Sturmian bounds for HeH₈⁹⁺ as an octagonal pyramid

Nuclei 1–8 (charge 1) are at height z = 0, 1.3 from the z axis, at azimuths 0°, 45°, …, 315°; nucleus 9 (charge 2) is at (0,0,1.2). They are held fixed. An electron in ℝ³, at distances r₁, …, r₉ from them, has H = −½Δ − 1/r₁ − … − 1/r₈ − 2/r₉ in atomic units. We enclose its ground energy E.

Bounds are rounded outwards (lower ones down, upper ones up), and the ratios Mv/v up for E's lower bound and down for its upper one. Gaps and percentages of −E come from the printed bounds.

The point group C₈v makes the sites within {1–8} equivalent. The table gives the distances Rᵢⱼ, the potential of the other charges Zⱼ, and ⟨H⟩ (rounded up) in each nucleus's own 1s orbital. Distances, overlaps and matrices are shown rounded, but used unrounded.
site | to 1–8 | to 9 | Σ Zⱼ/Rᵢⱼ | 1s energy
1 | 0.995 (×2), 1.84 (×2), 2.40 (×2), 2.6 | 1.77 | 5.45 | −5.19
9 | 1.77 (×8) | – | 4.52 | −6.50
Site 9 gives E ≤ −6.50, and merging all 10 units of charge gives E ≥ −50.

In the inner product of −½Δ + k²/2, k/rᵢ = Σₙ Pᵢₙ/n, where Pᵢₙ projects on the n² Sturmians of shell n about site i (hydrogen orbitals, all with exponent k). So H ≥ −k²/2 exactly when K = Σ ZᵢPᵢₙ/n is at most k (Birman–Schwinger). Past shell N, replacing 1/n by 1/(N+1) raises K and gives a lower bound on E, while replacing it by 0 gives an upper bound. As Σₙ Pᵢₙ = 1, either leaves a finite matrix.

For N = 1, K ≤ 5 + ½Σ ZᵢPᵢ₁, and that sum's nonzero eigenvalues are those of Mᵢⱼ = S(Rᵢⱼ)Zⱼ, with the overlap S(R) = (1+kR)e^(−kR). For a positive v, the top one lies between the least and greatest (Mv)ᵢ/vᵢ (Collatz–Wielandt). At k = 6.1, S(0.995) = 0.016 and the rest are under 0.0005. Here are M, with its columns summed over equivalent sites, and a v:
M | 1–8 | 9 | v | Mv/v
1 | 1.033 | <0.001 | 1 | 1.034
9 | 0.002 | 2 | 1 | 2.002
So K ≤ 5 + 2.002/2 ≤ 6.1, and E ≥ −18.605.
For the upper bound, K ≥ Σ ZᵢPᵢ₁. At k = 2.25, S(0.995) = 0.345, S(1.77) = 0.093, S(1.84) = 0.082, S(2.40) = 0.029 and S(2.6) = 0.020. Here are M, with its columns summed over equivalent sites, and a v:
M | 1–8 | 9 | v | Mv/v
1 | 1.932 | 0.186 | 1 | 2.303
9 | 0.744 | 2 | 2 | 2.372
So K reaches 2.303 ≥ 2.25, and E ≤ −2.53125.

More shells, with k tuned, give these bounds in interval arithmetic. Only functions invariant under C₈v are needed, as the ground state is positive.
N | functions | tail 10/(N+1) | lower | upper | gap/(−E) | time
1 | 2 | 5 | −18.1 | −2.6 | 222% | 20 ms
2 | 7 | 10/3 | −10.9 | −4.0 | 99% | 20 ms
3 | 16 | 5/2 | −8.13 | −5.45 | 38% | 20 ms
4 | 30 | 2 | −7.26 | −6.41 | 12% | 20 ms
6 | 77 | 10/7 | −7.05 | −6.90 | 2.1% | 30 ms
8 | 156 | 10/9 | −7.007 | −6.949 | 0.83% | 60 ms
12 | 452 | 10/13 | −6.992 | −6.974 | 0.26% | 0.3 s
16 | 988 | 10/17 | −6.9877 | −6.9795 | 0.12% | 1.2 s
20 | 1838 | 10/21 | −6.9863 | −6.9817 | 0.066% | 4.9 s
From N = 12 to 20 the gap falls like N^−2.7. The upper bound passes site 9's −6.50 by N = 6. An uncertified Ritz calculation in 432 Gaussians gives −6.9844.

A cut only misprices the weight beyond it. Here, uncertified, are the N = 20 trial state's weights ⟨Pᵢₙ⟩ in percent, the Gaussians' ⟨1/rᵢ⟩ = −∂E/∂Zᵢ, and the same derivative of the N = 2 lower bound.
site | n=1 | 2 | 3 | 4 | 5 | 6 | n>6 | ⟨1/rᵢ⟩ | at N=2
1 | 4.0 | 13.0 | 25.7 | 30.1 | 17.8 | 3.8 | 5.6 | 0.703 | 1.55
9 | 37.2 | 27.6 | 21.0 | 11.0 | 2.2 | 0.5 | 0.5 | 1.38 | 4.66
So ⟨−½Δ⟩ ≈ −6.984 + 8×0.703 + 2×1.38 ≈ 1.4. Cutting only some sites from 12 shells to 2 drops the lower bound from −6.992 to −10.90 for {1–8} (56% of −E) and −7.075 for {9} (1.2%).

Multiplying every length by t, at N = 12, with the nuclear repulsion U ≥ 26.30/t:
t | E | gap/(−E) | E + U at least
0.25 | [−19.6284, −19.6238] | 0.023% | 85.5
0.5 | [−12.0573, −12.0512] | 0.051% | 40.5
0.75 | [−8.7964, −8.7869] | 0.11% | 26.2
1 | [−6.992, −6.974] | 0.26% | 19.3
1.25 | [−5.878, −5.841] | 0.63% | 15.1
1.5 | [−5.163, −5.093] | 1.4% | 12.3
2 | [−4.37, −4.20] | 4.0% | 8.78
E rises with t (Lieb–Simon), so each row's lower bound holds out to the next, starting from −50 at t = 0. That keeps E + U above He⁺'s −2 for all t ≤ 2.